Raising a lower bound a few operators at a time: the π electrons of methyl vinyl ketone with its C3–C4 bond stretched to 2.25 Å

Methyl vinyl ketone (C₄H₆O, SMILES C=CC(C)=O, with its heavy atoms numbered from the left), with its C3–C4 bond stretched from 1.51 to 2.25 Å. Bond lengths in Å: C1–C2 1.33; C3–O 1.21. We keep 4 electrons in 4 localized RHF/6-31G orbitals, and freeze the other 34. Filled in the mean field: 1 = π(C3–O), 2 = π(C1–C2). Empty: 3 = π*(C1–C2), 4 = π*(C3–O).

Let a_p and b_p remove an up and a down electron from orbital p, and E_pq = a_p†a_q + b_p†b_q. Then H = Σ h_pq E_pq + ½ Σ (pq|rs) (E_pq E_rs − δ_qr E_ps) is defined by these rounded integrals, with h_pq = h_qp and (pq|rs) = (qp|rs) = (rs|pq). Any others are set to zero. That can drop small repulsion integrals, apart from their mean field, which we add to h. With that and the rounding, this H is only a model of the active space. Energies are in millihartree.
h11 = −1556, h22 = −1306, h33 = −981, h44 = −1149, h12 = −59, h13 = −16, h14 = 51, h23 = 67, h24 = −32, h34 = 72
(11|11) = 588, (11|22) = 225, (11|33) = 216, (11|44) = 510, (22|22) = 439, (22|33) = 455, (22|44) = 264, (33|33) = 502, (33|44) = 250, (44|44) = 551
(12|12) = 7, (13|13) = 6, (14|14) = 152, (23|23) = 134, (24|24) = 21, (34|34) = 9
(11|12) = 12, (11|13) = 36, (11|14) = −108, (11|23) = −24, (11|24) = 44, (11|34) = −14, (22|12) = −10, (22|13) = −17, (22|14) = 33, (22|23) = −18, (22|24) = −38, (22|34) = 18, (33|12) = −16, (33|13) = −22, (33|14) = 28, (33|23) = 12, (33|24) = −44, (33|34) = 16, (44|12) = 27, (44|13) = 24, (44|14) = 13, (44|23) = −46, (44|24) = 53
(12|13) = 2, (12|14) = 18, (12|23) = −14, (12|24) = 9, (13|14) = −15, (13|23) = −13, (13|24) = 6, (14|23) = −14, (14|24) = 9, (14|34) = 15, (23|34) = −27, (24|34) = −6

E₀ is the lowest energy of this finite-basis H for N↑ = 2 up and N↓ = 2 down electrons. Write u_p = a_p†a_p and d_p = b_p†b_p for the occupations. ⟨H⟩ is linear in the moments, the expectation values of normal-ordered products, which make up the reduced density matrices (RDMs). As H is real, we can take the state to be real, so that a product and its adjoint have the same moment. We also average every state over exchanging up and down, so that ⟨d1⟩ = ⟨u1⟩ and so on. Minimizing ⟨H⟩ over all values of the moments that meet a chosen set of necessary conditions is a semidefinite program, and gives a lower bound (the variational 2-RDM method, or bootstrap).

The N-representability conditions that we impose are:
- Sum rules: ⟨(N↑ − 2)X⟩ = ⟨(N↓ − 2)X⟩ = 0, where X is 1, a_p†a_q or b_p†b_q.
- Box bounds: a product of occupations has a moment between 0 and 1, and any other moment is within ±0.5.
- ⟨A†A⟩ ≥ 0 for each single operator A that is a product of one or two creators or annihilators.
- The square O†O has ⟨O†O⟩ ≥ 0 for every real combination O of the operators in a chosen basis, so that their moment matrix ⟨A†B⟩ is positive semidefinite. It has a block for each way of changing N↑ and N↓, up to exchanging them: a†a (with b†b and 1), a†b, aa, ba, a†a†, a†b†, a and a†. Complete blocks give the P (pair), Q (hole pair) and G (particle–hole) conditions.

This H is small enough to diagonalize, so we do that first. To make a trial state, we take the main kets of the exact lowest state, and optimize and round their amplitudes. This trial state, which we don't normalize, gives an upper bound. In its kets, pq creates the singlet pair a_p†b_q† + a_q†b_p†, and pp creates a_p†b_p†.
ψ = 100|11 22⟩ − 20|11 33⟩ − 18|22 44⟩ + 4|14 22⟩ + 4|22 34⟩ + 4|33 44⟩ − 3|12 33⟩ + 2|11 23⟩ − 2|11 24⟩ + 2|11 34⟩ − 2|13 24⟩ − |13 22⟩ − |14 33⟩ − |22 33⟩ + |24 33⟩
Its energy is U ≈ −3868.706, and its correlation energy, counted from its first ket, is 58. The orbitals hold 1.92, 1.92, 0.09 and 0.07 electrons. By the gap we mean U minus the lower bound, and by a gain or loss a rise or fall of the lower bound. We also solve with complete blocks beforehand, and use that bound and E₀ to judge our progress and decide when to stop.

We start with the operators that come nearest to annihilating ψ, those whose ⟨A†A⟩ in ψ is under 0.1 times its average over all states with this number and spin:
Block a†a: a1†a3, a2†a4, u3, u4, b1†b3, b2†b4, d3, d4
Block a†b: a1†b1, a1†b3, a2†b2, a2†b4, a3†b3, a4†b4
Block aa: a4a1, a3a2, a4a3
Block ba: b4a1, b3a2, b2a3, b4a3, b1a4, b3a4
Block a†a†: a1†a2†, a1†a4†, a2†a3†
Block a†b†: a1†b2†, a1†b4†, a2†b1†, a2†b3†, a3†b2†, a4†b1†
Block a: a3, a4
Block a†: a1†, a2†
The bound is then −5626.

At each step we look for single operators or small groups that would rule out the current minimizer, and shortlist them, mainly by cheap estimates that use ψ. We try each candidate by solving again, and keep the one that raises the bound most per operator. Those that we show or work through are picked afterwards: the winner, and a sample that favours large gains and violations. Choices are made before rounding, and ties or very near ties are broken arbitrarily. Gains, losses and computed bounds follow from the rounded gaps, so a very small gain or loss shows as zero. Moments, matrix entries, weights and other diagnostics are each rounded from unrounded values, so they can disagree in the last digits, or show as zero when small. Numbers are computed in floating point unless they are called proved. Proved bounds are rounded outwards, and the windows between them come from the printed numbers, as do percentages. By the minimizer we mean the optimal moments, taken near their analytic centre if they aren't unique.

The dual solution is a certificate: it writes ⟨H⟩ as the bound plus nonnegative terms, such as weighted squares. A term's slack is its value in ψ, so the slacks add up to the gap and show where the bound, or ψ, falls short. In a tight certificate, an operator's square can therefore have a large weight only if the operator nearly annihilates ψ. A certificate's split into squares isn't unique, so squares that we quote in different places can come from different splits. In tables, O combines the new operators, and perhaps some already in the basis, so that its square has a negative average at the minimizer.

Step 1. The gap is 1757. We try 52 candidates, and show 8.
Slack in each block or other part of the certificate, leaving out any that rounds to zero: box bounds 1697, single operators 27, a†a 19, a†b 1, ba 1, a†b† 2, a 8, a† 2.
Terms with most slack, taking at most one from each block: 351(0.5 − ⟨d1a1†a4⟩) has 162; 213(0.5 + ⟨d2a1†a4⟩) has 113.
The off-diagonal moments that lower the minimizer's energy most, relative to ψ, are ⟨d1a1†a4⟩ = 0.5 (0.04 in ψ; coefficient −432 in ⟨H⟩, counting every term with this moment), ⟨a3†a4⟩ = −0.5 (−0.01 in ψ; coefficient 288 in ⟨H⟩) and ⟨a1†a2⟩ = 0.5 (0.01 in ψ; coefficient −236 in ⟨H⟩).
add | O | ⟨O†O⟩ | in ψ | gain
a2†a3 | a2†a3 − u4 + d3 | −1.5 | 0.10 | 173
a4†a1 | a4†a1 − b1†b3 + b2†b4 | −1.4 | 0.89 | 106
a4†a2 | a4†a2 + 0.7 a1†a3 + 0.7 b2†b4 | −1.3 | 0.90 | 66
a1†b4 | a1†b3 + 0.8 a1†b4 | −1.3 | 0.01 | 339
a4a2 | a3a2 + 0.6 a4a2 | −0.44 | 0.006 | 52
b3a1 | b3a1 − b3a2 − b2a3 | −1.5 | 0.03 | 164
a1†b1† | a1†b1† − a1†b4† | −1.9 | 0.02 | 475
a3†b1† | a4†b1† − 0.8 a3†b1† | −1.3 | 0.01 | 116
We keep a1†b1†, which puts a pair into π(C3–O). The new certificate has a1†b1† in the square of a1†b1† − 0.36 a1†b4† − 0.36 a4†b1† + 0.005 a2†b3† + 0.005 a3†b2† + …, with weight 376, and its cross terms with a1†b1† supply all of the coefficient 8 of ⟨a1†b1†b3a2⟩ in ⟨H⟩.

Step 2. The gap is 1282. We try 51 candidates, and show 9.
Off the diagonal, the energy is lowered most by ⟨d1a1†a4⟩ = 0.5 (0.04 in ψ; coefficient −432 in ⟨H⟩), ⟨a3†a4⟩ = −0.48 (−0.01 in ψ; coefficient 288 in ⟨H⟩), ⟨a1†a2⟩ = 0.48 (0.01 in ψ; coefficient −236 in ⟨H⟩) and ⟨a1†b1†b4a4⟩ = −0.5 (−0.17 in ψ; coefficient 304 in ⟨H⟩).
The minimizer has ⟨u1d1⟩ = 0.03 (0.96 in ψ) and ⟨a1†b1†b4a3⟩ = 0.5 (0.04 in ψ; coefficient −60 in ⟨H⟩). For A = a1†b1† and B = a4†b3†,
⟨A†A⟩ = 1 − 2⟨u1⟩ + ⟨u1d1⟩ = 0.00
⟨A†B⟩ = ⟨a1†b1†b4a3⟩ = 0.5, ⟨B†B⟩ = 1 − ⟨u3⟩ − ⟨u4⟩ + ⟨u3d4⟩ = 0.49
So O = A − 0.6B has ⟨O†O⟩ = −0.42, against 0.32 in ψ.
Adding a4†b3† would constrain ⟨a1†b2†b3a4⟩, ⟨a1†b1†b4a3⟩ and ⟨a1†b2†b4a3⟩, whose box-bound terms have slack 28 + 28 + 12 = 68. It gains 38.
Other candidates:
add | O | ⟨O†O⟩ | in ψ | gain
b2†b3 | u3 + b2†b3 − d4 | −1.5 | 0.10 | 173
b4†b2 | b4†b2 + 0.7 a2†a4 + 0.7 b1†b3 | −1.3 | 0.90 | 70
a3†b4 | a3†b4 + 0.9 a2†b4 | −0.81 | 0.035 | 103
b1a3 | b1a3 − 0.9 b3a2 − 0.9 b2a3 | −1.4 | 0.03 | 143
a2†b4† | a1†b4† + 0.8 a2†b4† | −1.3 | 0.02 | 213
a2†b4†, a3†b1†, a4†b2† | a4†b1† − 0.7 a3†b1† + 0.6 a4†b2† + 0.5 a2†b4† | −2.9 | 0.04 | 356
a3†b4† | a1†b1† − 0.6 a3†b4† | −0.42 | 0.32 | 38
a4†b2† | a4†b1† + 0.8 a4†b2† | −1.3 | 0.02 | 213
We keep a2†b4†, which puts a pair into π(C1–C2) and π*(C3–O).

Step 3. The gap is 1069. We try 50 candidates, and show 7.
Slack by part: box bounds 1015, single operators 10, a†a 21, a†b 1, a†b† 14, a 8.
The minimizer has ⟨a1†b3†b2a3⟩ = 0.5 (0.00 in ψ; coefficient −52 in ⟨H⟩), ⟨d3a1†a2⟩ = 0.5 (0.01 in ψ; coefficient −64 in ⟨H⟩), ⟨u1d3⟩ = 0.38, ⟨u2d3⟩ = 0.16 and ⟨a2†b3†b2a3⟩ = −0.13. For O = b1a3 − 0.9 b3a2 − 0.9 b2a3,
⟨O†O⟩ = ⟨u1d3⟩ + 1.62⟨u2d3⟩ − 1.8⟨a1†b3†b2a3⟩ − 1.8⟨d3a1†a2⟩ + 1.62⟨a2†b3†b2a3⟩ = 0.38 + 0.26 − 0.90 − 0.90 − 0.21 = −1.37, against 0.03 in ψ.
Adding b1a3 would constrain ⟨a1†b3†b1a4⟩, ⟨d1a3†a4⟩, ⟨a1†b3†b2a3⟩ and ⟨d3a1†a2⟩, whose box-bound terms have slack 30 + 28 + 26 + 12 = 96. It gains 87.
Other candidates:
add | O | ⟨O†O⟩ | in ψ | gain
a2†a3 | a2†a3 − u4 + d3 | −1.5 | 0.10 | 168
a3†b4 | a3†b4 + 0.9 a2†b4 | −0.81 | 0.035 | 99
b2a4 | b2a4 + 0.9 b2a3 − 0.7 b3a4 | −1.0 | 0.02 | 100
a2†b2† | a2†b2† + 0.6 a1†b2† + 0.6 a2†b1† | −1.5 | 0.03 | 56
a3†b1† | a4†b1† − 0.9 a3†b1† | −1.4 | 0.02 | 143
a4†b4† | a4†b4† − 0.7 a1†b4† − 0.7 a4†b1† | −1.7 | 1.1 | 159
We keep a2†a3, which moves an electron from π*(C1–C2) to π(C1–C2).

Step 4. The gap is 901. We try 52 candidates, and show 10.
Terms with most slack: 304(0.5 + ⟨a1†b1†b4a4⟩) has 99; 268(0.5 + ⟨a2†b2†b3a3⟩) has 83.
Off the diagonal, the energy is lowered most by ⟨a3†a4⟩ = −0.50 (−0.01 in ψ; coefficient 288 in ⟨H⟩), ⟨a1†a2⟩ = 0.50 (0.01 in ψ; coefficient −236 in ⟨H⟩) and ⟨a1†b1†b4a4⟩ = −0.5 (−0.17 in ψ; coefficient 304 in ⟨H⟩).
The minimizer has ⟨d4a1†a4⟩ = 0.5 (−0.01 in ψ; coefficient 52 in ⟨H⟩), ⟨u3a1†a4⟩ = −0.5 (0.00 in ψ; coefficient 112 in ⟨H⟩), ⟨u3d4⟩ = 0.47 (0.00 in ψ), ⟨u3⟩ = 0.51, ⟨u4⟩ = 0.48 and ⟨u1u4⟩ = 0.00. For O = u4 − b1†b4 − d3,
⟨O†O⟩ = ⟨u4⟩ + [⟨u4⟩ − ⟨u1u4⟩] + ⟨u3⟩ − 2⟨d4a1†a4⟩ − 2⟨u3d4⟩ + 2⟨u3a1†a4⟩ = 0.48 + 0.48 + 0.51 − 1.00 − 0.94 − 1.00 = −1.47, against 0.12 in ψ.
Adding b1†b4 would constrain ⟨d4a1†a4⟩, ⟨a1†b3†b1a4⟩, ⟨a1†b3†b2a4⟩ and ⟨u3a1†a4⟩, whose box-bound terms have slack 30 + 30 + 28 + 8 = 96. It gains 117.
Other candidates:
add | O | ⟨O†O⟩ | in ψ | gain
b1†b2, b4†b2 | a2†a4 + 0.9 b4†b2 + 0.7 b1†b2 | −1.7 | 0.73 | 119
a2†b3 | a1†b3 + a2†b3 − 0.8 a1†b1 | −1.4 | 0.03 | 32
a4†b3 | a4†b3 − 0.8 a1†b3 + 0.6 a1†b1 | −1.3 | 0.04 | 86
b3a1 | b3a1 − 0.9 b4a1 − 0.9 b1a4 | −1.4 | 0.05 | 63
b1a3 | b1a3 − 0.9 b4a1 − 0.9 b1a4 | −1.4 | 0.05 | 63
b2a4 | b2a4 + 0.9 b2a3 − 0.6 b4a3 | −0.85 | 0.023 | 75
a2†b2† | a2†b2† + 0.6 a1†b2† + 0.6 a2†b1† | −1.4 | 0.03 | 48
a3†b1† | a4†b1† − 0.9 a3†b1† | −1.4 | 0.02 | 126
a4†b4† | a4†b4† − 0.7 a1†b4† − 0.7 a4†b1† | −1.8 | 1.1 | 165
We keep a4†b4†, which puts a pair into π*(C3–O).

Step 5. The gap is 736. We try 51 candidates, and show 11.
Slack by part: box bounds 623, single operators 45, a†a 20, a†b 1, ba 1, a†b† 34, a 12.
(a) The minimizer has ⟨a1†a2†a4a3⟩ = −0.5 (−0.02 in ψ; coefficient 80 in ⟨H⟩), ⟨a1†b2†b4a3⟩ = −0.5 (−0.02 in ψ; coefficient 24 in ⟨H⟩), ⟨u1u3⟩ = 0.44 (0.04 in ψ), ⟨u1⟩ = 0.64, ⟨u4⟩ = 0.35, ⟨u2u4⟩ = 0.30 and ⟨a2†b4†b2a4⟩ = −0.04. For O = a3†a1 + 0.8 a2†a4 + 0.8 b2†b4,
⟨O†O⟩ = [⟨u1⟩ − ⟨u1u3⟩] + 1.28[⟨u4⟩ − ⟨u2u4⟩] + 1.6⟨a1†a2†a4a3⟩ + 1.6⟨a1†b2†b4a3⟩ + 1.28⟨a2†b4†b2a4⟩ = 0.20 + 0.06 − 0.80 − 0.80 − 0.05 = −1.39, against 0.87 in ψ.
Adding a3†a1 would constrain ⟨a1†a2†a4a3⟩, ⟨a1†b2†b4a3⟩ and ⟨a1†b1†b3a3⟩, whose box-bound terms have slack 38 + 12 + 6 = 56. It gains 52.
(b) The minimizer has ⟨a1†a2⟩ = 0.42 (0.01 in ψ; coefficient −236 in ⟨H⟩), ⟨u2d2⟩ = 0 (0.96 in ψ), ⟨d2a1†a2⟩ = −0.31 (0.00 in ψ; coefficient −40 in ⟨H⟩), ⟨u2⟩ = 0.5, ⟨u1d2⟩ = 0.48 and ⟨a1†b2†b1a2⟩ = −0.03. For O = a2†b2† + 0.6 a1†b2† + 0.6 a2†b1†,
⟨O†O⟩ = [1 − 2⟨u2⟩ + ⟨u2d2⟩] + 0.72[1 − ⟨u1⟩ − ⟨u2⟩ + ⟨u1d2⟩] + 2.4[⟨d2a1†a2⟩ − ⟨a1†a2⟩] + 0.72⟨a1†b2†b1a2⟩ = 0.00 + 0.24 − 1.75 − 0.02 = −1.53, against 0.03 in ψ.
Adding a2†b2† would constrain ⟨a2†b2†b4a4⟩, ⟨a1†b4†b2a2⟩, ⟨a1†b1†b2a2⟩ and ⟨d2a2†a3⟩, whose box-bound terms have slack 21 + 18 + 7 + 5 = 51. It gains 72.
(c) The minimizer has ⟨d1a3†a4⟩ = 0.5 (0.00 in ψ; coefficient −56 in ⟨H⟩), ⟨a3†a4⟩ = −0.42 (−0.01 in ψ; coefficient 288 in ⟨H⟩), ⟨u3⟩ = 0.51 (0.04 in ψ), ⟨u1d3⟩ = 0.35 and ⟨u1d4⟩ = 0.06. For O = a4†b1† − 0.9 a3†b1†,
⟨O†O⟩ = [1 − ⟨u1⟩ − ⟨u4⟩ + ⟨u1d4⟩] + 0.81[1 − ⟨u1⟩ − ⟨u3⟩ + ⟨u1d3⟩] − 1.8[⟨d1a3†a4⟩ − ⟨a3†a4⟩] = 0.07 + 0.16 − 1.66 = −1.43, against 0.02 in ψ.
Adding a3†b1† would constrain ⟨a1†b3†b4a4⟩, ⟨a1†b3†b1a4⟩, ⟨a1†b3†b2a4⟩, ⟨d1a3†a4⟩ and 3 more, whose box-bound terms have slack 30 + 30 + 28 + 28 + 23 = 139. It gains 167.
Gains from other candidates: a1†a4, a4†a1 and b2†b3 → 197; a4†a2 → 77; a1†b4 → 47; a2†b3 → 39; a3†b4 → 47; b2a1 → 25; b1a3 → 58; a1†b3† → 147.
We keep a3†b1†, which puts a pair into π(C3–O) and π*(C1–C2).

Step 6. The gap is 569. We try 50 candidates, and show 7.
(a) The minimizer has ⟨d4a3†a4⟩ = 0.5 (−0.01 in ψ; coefficient 0 in ⟨H⟩) and ⟨u4⟩ = 0.38 (0.04 in ψ). For A = a3†b4†, B = a3†b1† and C = a4†b4†,
⟨A†A⟩ = 1 − ⟨u3⟩ − ⟨u4⟩ + ⟨u3d4⟩ = 0.45
⟨A†B⟩ = −⟨a1†a4⟩ + ⟨d3a1†a4⟩ = −0.89, ⟨B†B⟩ = 1 − ⟨u1⟩ − ⟨u3⟩ + ⟨u1d3⟩ = 0.26
⟨A†C⟩ = −⟨a3†a4⟩ + ⟨d4a3†a4⟩ = 0.93, ⟨B†C⟩ = ⟨a1†b3†b4a4⟩ = 0.13, ⟨C†C⟩ = 1 − 2⟨u4⟩ + ⟨u4d4⟩ = 0.31
So O = A + 0.8B − 0.8C has ⟨O†O⟩ = −2.3, against 1.5 in ψ.
Adding a3†b4† would constrain ⟨a1†b2†b3a4⟩, ⟨a1†b1†b4a3⟩, ⟨d4a3†a4⟩ and ⟨a1†b2†b4a3⟩, whose box-bound terms have slack 28 + 28 + 18 + 12 = 86. It gains 118.
(b) The minimizer has ⟨u4⟩ = 0.38 (0.04 in ψ) and ⟨d4a3†a4⟩ = 0.5 (−0.01 in ψ; coefficient 0 in ⟨H⟩). For A = a4†b3†, B = a4†b4† and C = a1†b1†,
⟨A†A⟩ = 1 − ⟨u3⟩ − ⟨u4⟩ + ⟨u3d4⟩ = 0.45
⟨A†B⟩ = −⟨a3†a4⟩ + ⟨d4a3†a4⟩ = 0.93, ⟨B†B⟩ = 1 − 2⟨u4⟩ + ⟨u4d4⟩ = 0.31
⟨A†C⟩ = ⟨a1†b1†b4a3⟩ = 0.5, ⟨B†C⟩ = ⟨a1†b1†b4a4⟩ = −0.21, ⟨C†C⟩ = 1 − 2⟨u1⟩ + ⟨u1d1⟩ = 0.14
So O = A − B − 0.7C has ⟨O†O⟩ = −2.0, against 1.6 in ψ.
Adding a4†b3† would constrain ⟨a1†b2†b3a4⟩, ⟨a1†b1†b4a3⟩, ⟨d4a3†a4⟩, ⟨a2†b4†b3a4⟩ and ⟨a1†b2†b4a3⟩, whose box-bound terms have slack 28 + 28 + 18 + 12 + 12 = 98. It gains 114.
Gains from other candidates: a4†b2 → 44; a4†b3 → 61; a2a1 → 36; a2†b2† → 91; a3†b3† → 76.
We keep a3†b4†, which puts a pair into π*(C1–C2) and π*(C3–O). The new certificate has a3†b4† in the square of a4†b4† − 0.99 a3†b4† + 0.94 a4†b1† + 0.94 a1†b1† + …, with weight 32, and its cross terms with a3†b4† supply all of the coefficient −60 of ⟨a1†b1†b4a3⟩ in ⟨H⟩.

Step 7. The gap is 451. We try 52 candidates, and show 11.
Slack by part: box bounds 345, single operators 7, a†a 19, a†b 1, ba 1, a†b† 68, a 9, a† 1.
(a) The minimizer has ⟨a1†b4†b2a2⟩ = −0.5 (0.00 in ψ; coefficient 36 in ⟨H⟩) and ⟨u2d2⟩ = 0.26 (0.96 in ψ). For A = a2†b2†, B = a1†b4† and C = a1†b2†,
⟨A†A⟩ = 1 − 2⟨u2⟩ + ⟨u2d2⟩ = 0
⟨A†B⟩ = ⟨a1†b4†b2a2⟩ = −0.5, ⟨B†B⟩ = 1 − ⟨u1⟩ − ⟨u4⟩ + ⟨u1d4⟩ = 0.04
⟨A†C⟩ = −⟨a1†a2⟩ + ⟨d2a1†a2⟩ = −0.51, ⟨B†C⟩ = −⟨a2†a4⟩ + ⟨d1a2†a4⟩ = −0.08, ⟨C†C⟩ = 1 − ⟨u1⟩ − ⟨u2⟩ + ⟨u1d2⟩ = 0.24
So O = A + 0.8B + 0.6C has ⟨O†O⟩ = −1.4, against 0.04 in ψ.
Adding a2†b2† would constrain ⟨a1†b3†b2a2⟩, ⟨a2†b2†b4a4⟩, ⟨a1†b4†b2a2⟩, ⟨d2a2†a3⟩ and ⟨a1†b1†b2a2⟩, whose box-bound terms have slack 28 + 21 + 18 + 8 + 7 = 82. It gains 83.
(b) The minimizer has ⟨a1†a2†a4a3⟩ = −0.5 (−0.02 in ψ; coefficient 80 in ⟨H⟩), ⟨u1u2⟩ = 0.37 (0.92 in ψ), ⟨u1⟩ = 0.72, ⟨u2⟩ = 0.63, ⟨u3⟩ = 0.37, ⟨u4⟩ = 0.27 and ⟨u3u4⟩ = 0.02. For O = a1†a2† + 0.7 a3†a4†,
⟨O†O⟩ = [1 − ⟨u1⟩ − ⟨u2⟩ + ⟨u1u2⟩] + 0.49[1 − ⟨u3⟩ − ⟨u4⟩ + ⟨u3u4⟩] + 1.4⟨a1†a2†a4a3⟩ = 0.02 + 0.19 − 0.70 = −0.49, against 0.43 in ψ.
Adding a3†a4† would constrain ⟨a1†a2†a4a3⟩, whose box-bound term has slack 38. It gains 29.
(c) The minimizer has ⟨d3a2†a3⟩ = −0.27 (0.00 in ψ; coefficient 48 in ⟨H⟩), ⟨a2†a3⟩ = 0.24 (0.01 in ψ; coefficient 268 in ⟨H⟩), ⟨u2d3⟩ = 0.19, ⟨u3d3⟩ = 0 and ⟨a2†b3†b2a3⟩ = −0.17. For O = a3†b3† + 0.8 a2†b3† + 0.8 a3†b2†,
⟨O†O⟩ = [1 − 2⟨u3⟩ + ⟨u3d3⟩] + 1.28[1 − ⟨u2⟩ − ⟨u3⟩ + ⟨u2d3⟩] + 3.2[⟨d3a2†a3⟩ − ⟨a2†a3⟩] + 1.28⟨a2†b3†b2a3⟩ = 0.26 + 0.24 − 1.63 − 0.22 = −1.35, against 0.90 in ψ.
Adding a3†b3† would constrain ⟨a2†b4†b3a3⟩, ⟨a1†b2†b3a3⟩, ⟨a3†b3†b4a4⟩ and ⟨a1†b1†b3a3⟩, whose box-bound terms have slack 53 + 25 + 9 + 6 = 93. It gains 79.
Gains from other candidates: a2†a1 → 6; a3†a2 → 22; b1†b2 → 45; b1†b4 → 28; b1†b4 and b3†b2 → 112; b3†b2 → 40; a2a1 → 29; b4a2 → 33.
We keep a2†b2†, which puts a pair into π(C1–C2). The new certificate has a2†b2† in the square of a2†b2† + 0.24 a4†b1† − 0.19 a3†b1† − 0.15 a2†b4† + …, with weight 150, and its cross terms with a2†b2† supply all of the coefficient −56 of ⟨a1†b3†b2a2⟩ in ⟨H⟩.

Step 8. The gap is 368. We try 50 candidates, and show 12.
(a) The minimizer has ⟨a2†b4†b3a3⟩ = 0.5 (0.01 in ψ; coefficient −108 in ⟨H⟩) and ⟨a2†b2†b3a3⟩ = −0.5 (−0.19 in ψ; coefficient 268 in ⟨H⟩). For A = a2†b2†, B = a3†b3† and C = a2†b4†,
⟨A†A⟩ = 1 − 2⟨u2⟩ + ⟨u2d2⟩ = 0.04
⟨A†B⟩ = ⟨a2†b2†b3a3⟩ = −0.5, ⟨B†B⟩ = 1 − 2⟨u3⟩ + ⟨u3d3⟩ = 0.57
⟨A†C⟩ = −⟨a2†a4⟩ + ⟨d2a2†a4⟩ = 0.06, ⟨B†C⟩ = ⟨a2†b4†b3a3⟩ = 0.5, ⟨C†C⟩ = 1 − ⟨u2⟩ − ⟨u4⟩ + ⟨u2d4⟩ = 0.19
So O = A + 0.9B − 0.8C has ⟨O†O⟩ = −1.1, against 0.48 in ψ.
Adding a3†b3† would constrain ⟨a2†b2†b3a3⟩, ⟨a2†b4†b3a3⟩, ⟨a1†b2†b3a3⟩, ⟨a3†b3†b4a4⟩ and ⟨a1†b1†b3a3⟩, whose box-bound terms have slack 83 + 53 + 25 + 9 + 6 = 176. It gains 177.
(b) The minimizer has ⟨a2†b4†b3a4⟩ = 0.5 (0.00 in ψ; coefficient −24 in ⟨H⟩), ⟨u4⟩ = 0.18, ⟨u2u4⟩ = 0.16 and ⟨u3u4⟩ = 0.02. For O = a2†a4 − 0.9 b3†b4,
⟨O†O⟩ = [⟨u4⟩ − ⟨u2u4⟩] + 0.81[⟨u4⟩ − ⟨u3u4⟩] − 1.8⟨a2†b4†b3a4⟩ = 0.02 + 0.13 − 0.90 = −0.75, against 0.032 in ψ.
Adding b3†b4 would constrain ⟨a2†b4†b3a3⟩ and ⟨a2†b4†b3a4⟩, whose box-bound terms have slack 53 + 12 = 65. It gains 65.
Gains from other candidates: a3†a1 → 36; b3†b1 → 53; a2†b3 → 9; a3†b2 → 30; a3†b4 → 18; a4†b3 → 13; a2a1 → 27; a3a1 → 6; b2a4 → 30; a3†a4† → 27.
We keep a3†b3†, which puts a pair into π*(C1–C2).

Step 9. The gap is 191.1. We try 48 candidates.
Terms with most slack: 80(0.5 + ⟨a1†a2†a4a3⟩) has 38; the square of a1†b1† − 0.96 a2†b2† + 0.85 a2†b4† − 0.69 a3†b3† + … with weight 60 has 35; 56(0.5 + ⟨a1†a3†a4a2⟩) has 28.
Off the diagonal, the energy is lowered most by ⟨u3a1†a4⟩ = −0.44 (0.00 in ψ; coefficient 112 in ⟨H⟩), ⟨a1†a2†a4a3⟩ = −0.5 (−0.02 in ψ; coefficient 80 in ⟨H⟩) and ⟨a3†a4⟩ = −0.14 (−0.01 in ψ; coefficient 288 in ⟨H⟩).
As a check, we then solve for each operator not yet in block a†a, with these gains: the constant → 0.8; u1 → 5.4; a1†a2 → 0.9; a1†a4 → 39.1; a2†a1 → 7.6; u2 → 2.4; a3†a1 → 31.2; a3†a2 → 1.9; a3†a4 → 48.4; a4†a1 → 24.6; a4†a2 → 33.5; a4†a3 → 33.0; d1 → 5.2; b1†b2 → 1.2; b1†b4 → 15.9; b2†b1 → 7.2; d2 → 2.3; b2†b3 → 0.2; b3†b1 → 30.9; b3†b2 → 3.7; b3†b4 → 48.7; b4†b1 → 10.4; b4†b2 → 33.2; b4†b3 → 34.7.
And for each not yet in block a†b: a1†b2 → 0.2; a1†b4 → 0.1; a2†b1 → 0.3; a2†b3 → 9.8; a3†b1 → 0.0; a3†b2 → 5.4; a3†b4 → 20.8; a4†b1 → 2.6; a4†b2 → 0.0; a4†b3 → 17.4.
And for each not yet in block ba: b1a1 → 0.1; b2a1 → 1.2; b3a1 → 13.9; b1a2 → 1.2; b2a2 → 0.2; b4a2 → 35.0; b1a3 → 13.9; b3a3 → 14.4; b2a4 → 35.0; b4a4 → 10.4.
The best of these is also the best of our candidates. We keep b3†b4, which moves an electron from π*(C3–O) to π*(C1–C2). Since b3†b4 takes an electron from the nearly empty π*(C3–O), it nearly annihilates ψ, and its square averages to only 0.034 there. The new certificate has b3†b4 in the square of d3 + 0.81 b3†b4 − 0.43 u4 − 0.07 a2†a4 + …, with weight 224, and its cross terms with b3†b4 supply all of the coefficient −24 of ⟨a2†b4†b3a4⟩ in ⟨H⟩.

Step 10. The gap is 142.4. We try 50 candidates, and show 9.
Slack by part: box bounds 74, a†a 25, a†b 1, a†b† 42.
Terms with most slack: 80(0.5 + ⟨a1†a2†a4a3⟩) has 38; 56(0.5 + ⟨a1†a3†a4a2⟩) has 28.
(a) The minimizer has ⟨a1†a2†a4a3⟩ = −0.5 (−0.02 in ψ; coefficient 80 in ⟨H⟩), ⟨u1⟩ = 0.85, ⟨u4⟩ = 0.14, ⟨u1u3⟩ = 0.14 and ⟨u2u4⟩ = 0.13. For O = b2†b4 + 0.5 b3†b1,
⟨O†O⟩ = [⟨u4⟩ − ⟨u2u4⟩] + 0.25[⟨u1⟩ − ⟨u1u3⟩] + ⟨a1†a2†a4a3⟩ = 0.01 + 0.18 − 0.50 = −0.31, against 0.22 in ψ.
Adding b3†b1 would constrain ⟨a1†a2†a4a3⟩, whose box-bound term has slack 38. It gains 40.2.
(b) The minimizer has ⟨d1a3†a4⟩ = −0.086 (0.00 in ψ; coefficient −56 in ⟨H⟩), ⟨u1d3⟩ = 0.15, ⟨u1d4⟩ = 0.027, ⟨u3d4⟩ = 0.12, ⟨d3a1†a4⟩ = −0.07 and ⟨a1†b4†b3a4⟩ = −0.006. For O = b4a1 + 0.6 b3a1 + 0.3 b3a4,
⟨O†O⟩ = ⟨u1d4⟩ + 0.36⟨u1d3⟩ + 0.09⟨u3d4⟩ + 1.2⟨d1a3†a4⟩ + 0.6⟨a1†b4†b3a4⟩ + 0.36⟨d3a1†a4⟩ = 0.027 + 0.054 + 0.011 − 0.103 − 0.004 − 0.025 = −0.040, against 0.013 in ψ.
Adding b3a1 gains 2.9.
(c) The minimizer has ⟨u1u2⟩ = 0.71 and ⟨u3u4⟩ = 0.01. For O = a4a3 + 0.5 a2a1,
⟨O†O⟩ = ⟨u3u4⟩ + 0.25⟨u1u2⟩ + ⟨a1†a2†a4a3⟩ = 0.01 + 0.18 − 0.50 = −0.31, against 0.21 in ψ.
Adding a2a1 would constrain ⟨a1†a2†a4a3⟩, whose box-bound term has slack 38. It gains 29.4.
Gains from other candidates: a1†a4 → 35.2; a4†a2 → 32.2; b2†b1 → 31.9; b2†b3 → 0.9; b4†b2 → 31.9; a3†a4† → 29.4.
We keep b3†b1, which moves an electron from π(C3–O) to π*(C1–C2). The new certificate has b3†b1 in the square of b2†b4 − 0.54 d3 + 0.4 u4 + 0.23 b3†b1 + …, with weight 178, and its cross terms with b3†b1 supply all of the coefficient 80 of ⟨a1†a2†a4a3⟩ in ⟨H⟩.

Step 11. The gap is 102.2. We try 50 candidates, and show 9.
Slack by part: box bounds 28, a†a 31, a†b 1, ba 1, a†b† 41.
(a) The minimizer has ⟨a1†a3†a4a2⟩ = −0.5 (0.00 in ψ; coefficient 56 in ⟨H⟩), ⟨u3⟩ = 0.14, ⟨u4⟩ = 0.13, ⟨u1u4⟩ = 0.00 and ⟨u2u3⟩ = 0.00. For O = a1†a4 − a2†a3,
⟨O†O⟩ = [⟨u4⟩ − ⟨u1u4⟩] + [⟨u3⟩ − ⟨u2u3⟩] + 2⟨a1†a3†a4a2⟩ = 0.13 + 0.14 − 1.00 = −0.73, against 0.072 in ψ.
Adding a1†a4 gains 29.3.
(b) The minimizer has ⟨u1u3⟩ = 0.11 and ⟨u2u4⟩ = 0.10. For O = a3a1 + a4a2,
⟨O†O⟩ = ⟨u1u3⟩ + ⟨u2u4⟩ + 2⟨a1†a3†a4a2⟩ = 0.11 + 0.10 − 1.00 = −0.79, against 0.068 in ψ.
Adding a3a1 and a4a2 gains 37.1, and separately they gain 3.3 and 10.9.
(c) The minimizer has ⟨u3d4⟩ = 0.11 (0.00 in ψ) and ⟨a2†b2†b3a3⟩ = −0.29 (−0.19 in ψ; coefficient 268 in ⟨H⟩). For A = a2†a3, B = u4, C = d3 and D = b3†b2,
⟨A†A⟩ = ⟨u3⟩ − ⟨u2u3⟩ = 0.141
⟨A†B⟩ = ⟨u4a2†a3⟩ = 0.0098, ⟨B†B⟩ = ⟨u4⟩ = 0.130
⟨A†C⟩ = ⟨d3a2†a3⟩ = −0.0343, ⟨B†C⟩ = ⟨u3d4⟩ = 0.107, ⟨C†C⟩ = ⟨u3⟩ = 0.141
⟨A†D⟩ = ⟨a2†b2†b3a3⟩ = −0.292, ⟨B†D⟩ = ⟨d4a2†a3⟩ = 0.041, ⟨C†D⟩ = ⟨a2†a3⟩ = −0.006, ⟨D†D⟩ = ⟨u2⟩ − ⟨u2u3⟩ = 0.859
So O = A − 0.8B + 0.8C + 0.4D has ⟨O†O⟩ = −0.019, against 0.088 in ψ.
Adding b3†b2 gains 3.1.
Gains from other candidates: a1†a2 → 1.4; a2†a1 → 1.2; b2†b1 → 27.6; a3†b4 → 12.9; b4a2 → 8.6; a1†a3† and a2†a4† → 37.1.
We keep a1†a4, which moves an electron from π*(C3–O) to π(C3–O). Since a1†a4 takes an electron from the nearly empty π*(C3–O), it nearly annihilates ψ, and its square averages to only 0.035 there. The new certificate has a1†a4 in the square of a1†a4 + 0.98 a1†a3 + 0.56 b3†b4 − 0.48 a2†a3 + …, with weight 59, and its cross terms with a1†a4 supply all of the coefficient 56 of ⟨a1†a3†a4a2⟩ in ⟨H⟩.

If a square averages to −v at the minimizer, forcing it up to zero should raise the bound by about kv²/2, where k is its stiffness. A new operator often gains more than that, since it allows other squares too. One extra solve gives the stiffness of every square: 1/k = gᵀ(∇²Φ)⁻¹g, where g is the gradient of that average with respect to the independent moments, and Φ = −μ Σ log det is the interior-point solver's barrier, summed over the blocks and scalar inequalities, at the central path's point with μ = gap/200. These estimates can be a poor guide, so we leave them out at steps where box bounds account for much of the gap.

Step 12. The gap is 72.9. We try 52 candidates, and show 10.
Slack by part: a†a 33, a†b 1, ba 1, a†b† 38.
Terms with most slack: the square of d3 − 0.86 b2†b4 − 0.85 u4 − 0.51 d4 + … with weight 129 has 25; the square of a1†b1† + 0.96 a2†b2† + 0.43 a4†b4† + 0.41 a3†b3† + … with weight 173 has 19.
Off the diagonal, the energy is lowered most by ⟨d1a1†a4⟩ = 0.10 (0.04 in ψ; coefficient −432 in ⟨H⟩), ⟨a2†b2†b3a3⟩ = −0.29 (−0.19 in ψ; coefficient 268 in ⟨H⟩), ⟨a1†b1†b4a4⟩ = −0.25 (−0.17 in ψ; coefficient 304 in ⟨H⟩) and ⟨a3†a4⟩ = −0.09 (−0.01 in ψ; coefficient 288 in ⟨H⟩).
add | lowest eigenvector of the enlarged matrix | eigenvalue −v | eigenvector's square in ψ | k | kv²/2 | gain
a3†a1 | 0.7 a2†a4 + 0.5 b2†b4 + 0.3 a2†a3 + 0.2 a3†a1 + … | −0.023 | 0.045 | 1700 | 0.4 | 1.8
a4†a1, b1†b4, b3†b2 | 0.6 a2†a3 − 0.5 b1†b4 + 0.3 b3†b2 − 0.3 a1†a4 + … | −0.24 | 0.067 | 760 | 22 | 28.4
a4†a3 | 0.6 a4†a3 + 0.5 u4 − 0.4 d3 − 0.3 a1†a3 + … | −0.063 | 0.038 | 310 | 0.6 | 5.1
b1†b4, b3†b2 | 0.6 a2†a3 − 0.5 b1†b4 − 0.4 a1†a4 + 0.3 b3†b2 + … | −0.16 | 0.053 | 1200 | 15 | 18.5
b3†b2 | 0.7 a2†a3 − 0.5 a1†a4 + 0.3 a2†a4 + 0.3 b3†b2 + … | −0.10 | 0.045 | 2300 | 12 | 12.1
b4†b3 | 0.6 b4†b3 + 0.5 a1†a4 + 0.4 d4 − 0.3 a2†a3 + … | −0.11 | 0.031 | 100 | 0.6 | 9.4
a4†b2 | 0.9 a1†b3 − 0.3 a2†b4 + 0.2 a4†b2 + 0.09 a1†b1 + … | −0.022 | 0.030 | 3700 | 0.9 | 2.0
a4a2 | 0.8 a3a2 + 0.5 a4a2 + 0.2 a4a1 − 0.1 a4a3 | −0.040 | 0.0039 | 6500 | 5.2 | 7.8
b3a1, b2a4, b4a4 | 0.6 b4a4 + 0.5 b3a1 − 0.3 b2a4 − 0.3 b2a3 + … | −0.15 | 0.017 | 92 | 1.0 | 17.5
a1†a3† | 0.8 a1†a4† − 0.5 a1†a3† + 0.2 a2†a3† − 0.1 a1†a2† | −0.040 | 0.0039 | 6500 | 5.2 | 7.8
We keep b3†b2, which moves an electron from π(C1–C2) to π*(C1–C2). To see why a2†a3 and b3†b2 go together, note that a2†a3|11 33⟩ = b3†b2|11 22⟩. These kets have amplitudes −20 and 100 in ψ, so they cancel in a2†a3 + 0.2 b3†b2. Its square averages to 0.0022 in ψ, against 0.040 for a2†a3 alone. The new certificate has b3†b2 in the square of a2†a3 + 0.5 u3 − 0.5 u4 + 0.33 b3†b2 + …, with weight 105, and its cross terms with b3†b2 supply 69 of the coefficient 268 of ⟨a2†b2†b3a3⟩ in ⟨H⟩.

Step 13. The gap is 60.8. We try 51 candidates, and show 8.
add | eigenvector | −v | in ψ | k | kv²/2 | gain
a4†a1 | 0.7 a2†a3 − 0.4 b3†b4 − 0.3 d3 − 0.2 a4†a1 + … | −0.051 | 0.059 | 3700 | 4.8 | 8.1
a4†a2 | 0.8 a1†a3 + 0.3 a1†a4 + 0.3 b2†b4 + 0.2 a4†a2 + … | −0.037 | 0.043 | 7100 | 4.9 | 7.1
b1†b4 | 0.7 a2†a3 − 0.6 b1†b4 + 0.3 b3†b2 − 0.3 b1†b3 + … | −0.094 | 0.038 | 1500 | 6.6 | 6.4
b2†b3, b4†b1 | 0.6 a1†a4 − 0.5 b2†b3 + 0.3 b4†b1 − 0.3 a2†a3 + … | −0.10 | 0.045 | 1400 | 7.0 | 11.8
b4†b3 | 0.6 b4†b3 + 0.5 a1†a4 + 0.4 d4 − 0.2 u3 + … | −0.093 | 0.032 | 34 | 0.1 | 8.2
a3†b4 | 0.7 a3†b4 + 0.6 a3†b3 − 0.4 a4†b4 − 0.1 a2†b2 + … | −0.084 | 0.0094 | 670 | 2.4 | 6.0
a4a2 | 0.9 a3a2 + 0.5 a4a2 + 0.1 a4a1 − 0.05 a4a3 | −0.034 | 0.0038 | 7400 | 4.3 | 8.1
b1a1, b3a1, b4a4 | 0.8 b4a4 + 0.5 b3a1 + 0.2 b1a1 + 0.2 b3a4 + … | −0.14 | 0.012 | 86 | 0.8 | 18.6
We keep b4†b3, which moves an electron from π*(C1–C2) to π*(C3–O). The new certificate has b4†b3 in the square of a2†a3 − 0.69 d4 − 0.61 b2†b4 − 0.54 b4†b3 − 0.32 a1†a4 + …, with weight 109, and its cross terms with b4†b3 supply 37 of the coefficient 60 of ⟨a1†b3†b4a4⟩ in ⟨H⟩.

Step 14. The gap is 52.6. We try 51 candidates, and show 7.
Terms with most slack: the square of b2†b4 + 0.82 u4 − 0.82 d3 + 0.74 d4 + … with weight 110 has 23; the square of a1†b1† + 0.57 a2†b2† + 0.36 a4†b4† − 0.27 a1†b2† + … with weight 295 has 13.
Off the diagonal, the energy is lowered most by ⟨a1†b1†b4a4⟩ = −0.26 (−0.17 in ψ; coefficient 304 in ⟨H⟩), ⟨d1a1†a4⟩ = 0.09 (0.04 in ψ; coefficient −432 in ⟨H⟩), ⟨a2†b2†b3a3⟩ = −0.27 (−0.19 in ψ; coefficient 268 in ⟨H⟩) and ⟨a3†a4⟩ = −0.05 (−0.01 in ψ; coefficient 288 in ⟨H⟩).
add | eigenvector | −v | in ψ | k | kv²/2 | gain
a4†a1 | 0.8 a2†a3 − 0.4 b3†b4 − 0.3 d3 − 0.2 a4†a1 + … | −0.030 | 0.044 | 7300 | 3.3 | 5.2
a4†a1, b1†b4 | 0.6 b1†b4 − 0.6 a2†a3 + 0.3 a4†a1 − 0.3 b3†b2 + … | −0.18 | 0.043 | 910 | 15 | 12.2
a4†a3 | 0.6 a4†a3 + 0.5 b4†b3 − 0.3 a1†a3 − 0.3 b1†b3 + … | −0.055 | 0.032 | 430 | 0.7 | 2.6
b1†b4 | 0.7 a2†a3 − 0.6 b1†b4 + 0.3 b3†b2 − 0.3 b1†b3 + … | −0.10 | 0.031 | 1800 | 9.0 | 5.8
a3†b4 | 0.6 a3†b4 + 0.5 a3†b3 − 0.4 a4†b4 − 0.3 a2†b2 + … | −0.028 | 0.0065 | 1600 | 0.6 | 1.5
a4a2 | 0.9 a3a2 + 0.5 a4a2 − 0.2 a4a3 + … | −0.023 | 0.0033 | 7400 | 2.0 | 4.6
b2a2, b3a3 | 0.9 b3a3 + 0.3 b2a2 + 0.2 b4a3 + 0.2 b3a4 + … | −0.055 | 0.0091 | 3700 | 5.6 | 6.5
We keep a4†a1 and b1†b4. Note that b1†b4|22 44⟩ = a4†a1|11 22⟩. These kets have amplitudes −18 and 100 in ψ, so they cancel in b1†b4 + 0.18 a4†a1. Its square averages to 0.0037 in ψ, against 0.035 for b1†b4 alone. The new certificate has a4†a1 in the square of b1†b4 − 0.96 a2†a3 + 0.82 b3†b4 + 0.36 a4†a1 + …, with weight 50, and its cross terms with a4†a1 supply 35 of the coefficient 80 of ⟨a1†a2†a4a3⟩ in ⟨H⟩.

Step 15. The gap is 40.4. We try 50 candidates, and show 7.
(a) The minimizer has ⟨a3†b3†b4a4⟩ = −0.14 (0.00 in ψ; coefficient 18 in ⟨H⟩), ⟨u1d1⟩ = 0.89, ⟨u2d2⟩ = 0.89, ⟨u3d3⟩ = 0.03, ⟨u4d4⟩ = 0.01, ⟨a1†b1†b2a2⟩ = 0.01, ⟨a1†b1†b3a3⟩ = 0.01, ⟨a1†b1†b4a4⟩ = −0.24, ⟨a2†b2†b3a3⟩ = −0.25 and ⟨a2†b2†b4a4⟩ = 0.00. For O = b3a3 + b4a4 + 0.2 b1a1 + 0.2 b2a2,
⟨O†O⟩ = ⟨u3d3⟩ + ⟨u4d4⟩ + 0.04⟨u1d1⟩ + 0.04⟨u2d2⟩ + 2⟨a3†b3†b4a4⟩ + 0.4⟨a1†b1†b3a3⟩ + 0.4⟨a2†b2†b3a3⟩ + 0.4⟨a1†b1†b4a4⟩ + 0.4⟨a2†b2†b4a4⟩ + 0.08⟨a1†b1†b2a2⟩ = 0.11 (diagonal) − 0.47 (cross terms) = −0.36, against 0.002 in ψ.
Adding b1a1, b2a2, b3a3 and b4a4 would give the enlarged matrix the lowest eigenvalue −0.17, whose eigenvector's square has stiffness 68, which suggests a gain of 1.0. They gain 17.2.
(b) The minimizer has ⟨u3d4⟩ = 0.069 (0.00 in ψ), ⟨a3†b4†b3a4⟩ = −0.053 (0.00 in ψ; coefficient 18 in ⟨H⟩), ⟨a3†a4⟩ = −0.046 (−0.012 in ψ; coefficient 288 in ⟨H⟩), ⟨u3⟩ = 0.097, ⟨u4⟩ = 0.091, ⟨u3d3⟩ = 0.031, ⟨u4d4⟩ = 0.013, ⟨d3a3†a4⟩ = −0.016 and ⟨d4a3†a4⟩ = 0. For O = a4†b3 + 0.8 a4†b4 − 0.7 a3†b3,
⟨O†O⟩ = [⟨u3⟩ − ⟨u3d4⟩] + 0.64[⟨u4⟩ − ⟨u4d4⟩] + 0.49[⟨u3⟩ − ⟨u3d3⟩] + 1.6[⟨a3†a4⟩ − ⟨d4a3†a4⟩] + 1.4⟨d3a3†a4⟩ + 1.12⟨a3†b4†b3a4⟩ = 0.028 + 0.050 + 0.032 − 0.074 − 0.022 − 0.059 = −0.045, against 0.031 in ψ.
Adding a4†b3 would give eigenvalue −0.033 and stiffness 2500, so we expect 1.4. It gains 2.1.
Gains from other candidates: u1 → 2.5; a3†a4 → 2.1; a4†a3 → 2.4; a2†b3 → 0.2; a1†a3† → 2.5.
We keep b1a1, b2a2, b3a3 and b4a4. Note that b4a4|22 44⟩ = b1a1|11 22⟩. These kets have amplitudes −18 and 100 in ψ, so they cancel in b4a4 + 0.18 b1a1. Its square averages to 0.00009 in ψ, against 0.031 for b4a4 alone. The new certificate has b1a1 in the square of b4a4 + 0.23 b1a1 − 0.14 b4a1 − 0.14 b1a4 + …, with weight 268, and its cross terms with b1a1 supply 124 of the coefficient 304 of ⟨a1†b1†b4a4⟩ in ⟨H⟩.

Steps 16 to 19, showing only what we keep:
step | gap | add | O | ⟨O†O⟩ | in ψ | gain
16 | 23.22 | b4a2 | b3a2 + 0.5 b4a2 | −0.026 | 0.0035 | 5.25
17 | 17.97 | b1a3 | b1a4 + 0.6 b1a3 + 0.3 b4a2 | −0.021 | 0.012 | 3.47
18 | 14.50 | a3a1 | a3a2 − 0.7 a3a1 | −0.032 | 0.013 | 3.80
19 | 10.70 | b4†b1 | a1†a4 − a2†a3 − 0.3 b3†b2 + 0.3 b4†b1 | −0.055 | 0.025 | 1.87

With 23 operators added, the bound is −3877.54 and the gap is 8.83. We stop here to keep the program small.

To judge what completing one block would gain, we can add up kv²/2 over the negative eigenvectors that it would have at the last minimizer:
block | lowest eigenvalue | Σ kv²/2 | gain
a†a | −0.030 | 0.02 | 5.27
a†b | −0.028 | 0.39 | 1.21
aa | −0.014 | 0.67 | 1.79
ba | −0.0067 | 0.11 | 1.23
a†a† | −0.014 | 0.67 | 1.79
a†b† | −0.0055 | 0.09 | 0.66
Completing every block, which gives all of P, Q and G, would leave a gap of 1.973. Adding the T1 and T2 conditions as well, ⟨O†O + OO†⟩ ≥ 0 for every cubic O, would leave 0.503.

The sum-of-squares certificate for the conditions that we chose, rounded to rational numbers and verified in exact arithmetic, proves E₀ ≥ −3877.55. These are some of its main squares:
weight | operator | slack
452 | a1†b1† − 0.3 a1†b4† − 0.26 a4†b1† + 0.2 a2†b1† + … | 1.2
341 | b4a4 + 0.26 b4a2 + 0.2 b1a1 − 0.18 b2a3 + … | 0.8
260 | b3a3 + 0.23 b4a1 − 0.22 b4a2 − 0.22 b1a3 + … | 0.6
202 | a2†b2† + 0.32 a4†b1† − 0.29 a2†b4† − 0.22 a1†b4† + … | 0.7
158 | a4†b1† + 0.76 a1†b4† + 0.37 a2†b1† − 0.3 a3†b1† + … | 0.6
154 | a2†a3 − 0.39 b1†b4 − 0.35 a2†a4 + 0.25 b3†b2 + … | 1.9

With the trial state, we have proved −3877.55 ≤ E₀ ≤ −3868.70, a window of 8.85, or 15% of ψ's correlation energy. Our earlier diagonalization gave E₀ ≈ −3869.21, so the lower bound is off by 8.34 and the upper by 0.51.